Weighted clusters for a compass–Γ-type model on a four-coordinated tetragonal net, K = (1, 1), Γ = 0.5

Spins 1/2 with Pauli matrices σ = (X, Y, Z) sit on an infinite four-coordinated tetragonal net. Its 3D cell has four sites (A1 to A4), and A4(0,0,1) is A4 shifted by (0,0,1) cells. Each cell's eight bonds form two symmetry classes:
class 1, K₁ = 1: x-bonds A1–A2, A1–A4(0,0,1), A2–A3, A3–A4 (making chains)
class 2, K₂ = 1: y-bonds A1–A3(1,0,0), A1–A3(1,0,1); z-bonds A2–A4(0,1,0), A2–A4(0,1,1) (making chains)
H = Σ K σᵞᵢσᵞⱼ + Γ Σ (σᵅᵢσᵝⱼ + σᵝᵢσᵅⱼ) counts each bond once, with Γ = 0.5. Here γ is the bond's own axis, and α and β are the other two. Bound the ground-state energy per site, e.

Bounds are rounded outwards (lower ones down, upper ones up). Unless stated otherwise, gaps and percentages come from the printed numbers.

Let k₁, k₂ be the means of ⟨σᵞσᵞ⟩ over each class and g₁, g₂ those of ⟨σᵅσᵝ + σᵝσᵅ⟩ over each class. Then e = k₁ + k₂ + 0.5 g₁ + 0.5 g₂. A symmetry that permutes the bonds' axes permutes X, Y and Z with them, by a rotation that includes time reversal if the permutation is odd. One bond is diagonal in Bell states, with levels −1, −1, 0, 2. Term by term, e ≥ −2 × 1 = −2.0000.

Any state bounds e from above. These repeat a unit along the given cell vectors, perhaps with commuting or disjoint gates on top, so that interval arithmetic can evaluate them on the infinite lattice.
optimized unit | repeated by | e ≤
eight unentangled spins | (1,1,0) (1,−1,0) (0,0,1) | −1.5 + 10⁻⁶
eight spins with 16 commuting gates exp(−iθSᶻSᶻ), one a bond, in local axes | (1,1,0) (1,−1,0) (0,0,1) | −1.5248
one 16-site cluster | (1,1,1) (1,−1,1) (0,0,2) | −1.5201
one 16-site cluster joined by four 4-site gates | (1,1,0) (1,−1,0) (0,0,2) | −1.5276

For Anderson's cluster bound, spread one cell's total couplings, 4 for k₁, 4 for k₂, 2 for g₁ and 2 for g₂, over the matching terms in a cluster, to make an operator W. Averaged over its symmetry copies, ⟨W⟩ = 4e in the ground state, so e ≥ λ/4 for its lowest eigenvalue λ. The weights can be tuned, and other terms added with weights that cancel over equivalent places, since neither changes that average. These are four of 28 clusters tried with tuned weights, each the best trade-off of bound and simplicity in its size range, except III, picked as a weaker contrast:
I, a class-1 bond with two of its six neighbours and two further sites: A1, A2, A3(1,0,0), A4(0,1,1), A1(0,1,0), A2(1,0,0)
II, a class-2 bond with its six neighbours: A1, A3(1,0,0), A1(0,0,−1), A3(1,0,1), A2, A2(1,0,0), A4(1,0,0), A4(0,0,1)
III, a class-1 bond with its six neighbours: A1, A2, A3(1,0,0), A4(0,1,1), A3, A4(0,0,1), A4(0,1,0), A3(1,0,1)
IV, A1 with its four neighbours and six further sites: A1, A3(1,0,0), A3(1,0,1), A2, A4(0,0,1), A1(0,0,1), A1(0,0,−1), A2(1,0,0), A4(1,0,1), A4(1,0,0), A2(1,0,1)

The table has certified lower bounds on e, with the number of free weights in brackets. The gap is from a row's best bound to the best trial state's energy, relative to that energy's magnitude, 1.5276.
cluster | sites | bonds by class | equal weights | tuned weights | added pair terms | gap | seconds
I | 6 | 3+2 | −1.6038 | −1.5907 (2) | −1.5880 (25) | 4.0% | 0.3
II | 8 | 4+3 | −1.5812 | −1.5568 (4) | −1.5489 (53) | 1.4% | 5
III | 8 | 3+4 | −1.6083 | −1.6005 (4) | −1.5746 (50) | 3.1% | 3
IV | 11 | 6+4 | −1.5639 | −1.5458 (6) | not run | 1.2% | 8
On IV, tuned weights close 50% of the gap from −1.5639.

Number the sites of II from 1 to 8. Each row's terms share its weight evenly.
for | terms | equal weight | mean in a ground state of that W | tuned weight
k₁ | 1–5, 2–6 | 2 | −0.419 | 2
k₁ | 1–8, 2–7 | 2 | −0.419 | 2
k₂ | 1–2 | 4/3 | −0.776 | 3.5
k₂ | 1–4, 2–3 | 8/3 | −0.836 | 0.5
g₁ | 1–5, 2–6 | 1 | −0.567 | 1
g₁ | 1–8, 2–7 | 1 | −0.567 | 1
g₂ | 1–2 | 2/3 | −0.077 | 1.8
g₂ | 1–4, 2–3 | 4/3 | −0.150 | 0.2
Equal weights let k₂ be −0.836 on 1–4 but −0.776 on the equivalent 1–2. Tuning gives these two terms the weights 0.25 and 3.5, and both means become −0.876 in a mixture of the tuned W's lowest states. With these rounded weights, interval Cholesky factorization proves W ≥ −6.2273, so e ≥ −1.5569. The table's −1.5568 comes from a separate certificate, with the weights tuned to seven decimals.

That optimum still tells apart operators that the lattice makes equivalent. Added terms equalize the sets (a), (b) and (c) in turn, each the best of up to four tried, using four of the 49 further free weights.
set | added terms | mean just before its turn | weight
(a) | Y₁Z₆, Y₂Z₅ | 0.827 | −0.61
(a) | Y₃Z₇, Y₄Z₈ | 0.862 | 0.61
(b) | X₁Z₂, Z₁X₂ | −0.038 | −0.18
(b) | X₁Z₄, X₂Z₃ | −0.088 | 0
(b) | Z₂X₃, Z₁X₄ | 0.011 | 0.18
(c) | Y₁Z₇, Y₂Z₈ | 0.841 | −0.6
(c) | Y₃Z₆, Y₄Z₅ | 0.869 | 0.6
The eight earlier weights are now 1.99, 2.01, 2.56, 1.44, 0.99, 1.01, 1.48, 0.52. With this rounding, W ≥ −6.1992, so e ≥ −1.5498, a gain of 0.0071. With unrounded weights, the three steps bring 59%, 11% and 30% of the gain. The table's −1.5489 comes from a separate certificate, with all 53 free weights tuned to seven decimals.

The best lower bound is the table's entry for IV with tuned weights, whose certificate isn't printed. So −1.5458 ≤ e ≤ −1.5276, which is 0.0276 to 0.0458 below the unentangled state's −1.5. Diagonalizing 16 sites with periods (1,1,0) (1,−1,0) (0,0,2) gives an uncertified −1.5273, which the upper bound rules out for the infinite lattice.
uncertified mean | optimum of cluster IV | best trial state | difference × coefficient in e
k₁ | −0.2253 | −0.1138 | 0.1115
k₂ | −0.9165 | −0.9732 | −0.0567
g₁ | −0.7626 | −0.8789 | −0.0582
g₂ | −0.0453 | −0.0024 | 0.0215
The last column adds up to 0.0181, which differs from cluster IV's gap of 0.0182 owing to rounding.

Retuning cluster II, without added terms, at other values of Γ gives these bounds, beside its uncertified means:
Γ | e ≥ | k₁ | k₂ | g₁ | g₂
−0.1 | −1.3442 | −0.64 | −0.68 | 0.16 | 0.05
0.1 | −1.3442 | −0.64 | −0.68 | −0.16 | −0.05
0.3 | −1.4240 | −0.48 | −0.77 | −0.46 | −0.10
0.7 | −1.7196 | −0.16 | −0.95 | −0.83 | −0.04
0.9 | −1.9023 | −0.05 | −0.99 | −0.95 | −0.01
1.3 | −2.4941 | −0.47 | 0.19 | −0.52 | −1.18
Used as a trial state at another Γ, the original ground state has energy e + (g₁ + g₂)(Γ − 0.5), which can't be below that row's bound. Since e ≤ −1.5276, Γ = 0.9 gives g₁ + g₂ ≥ (−1.9023 + 1.5276)/0.4 ≥ −0.937 and Γ = 0.3 gives g₁ + g₂ ≤ (−1.4240 + 1.5276)/(−0.2) ≤ −0.518.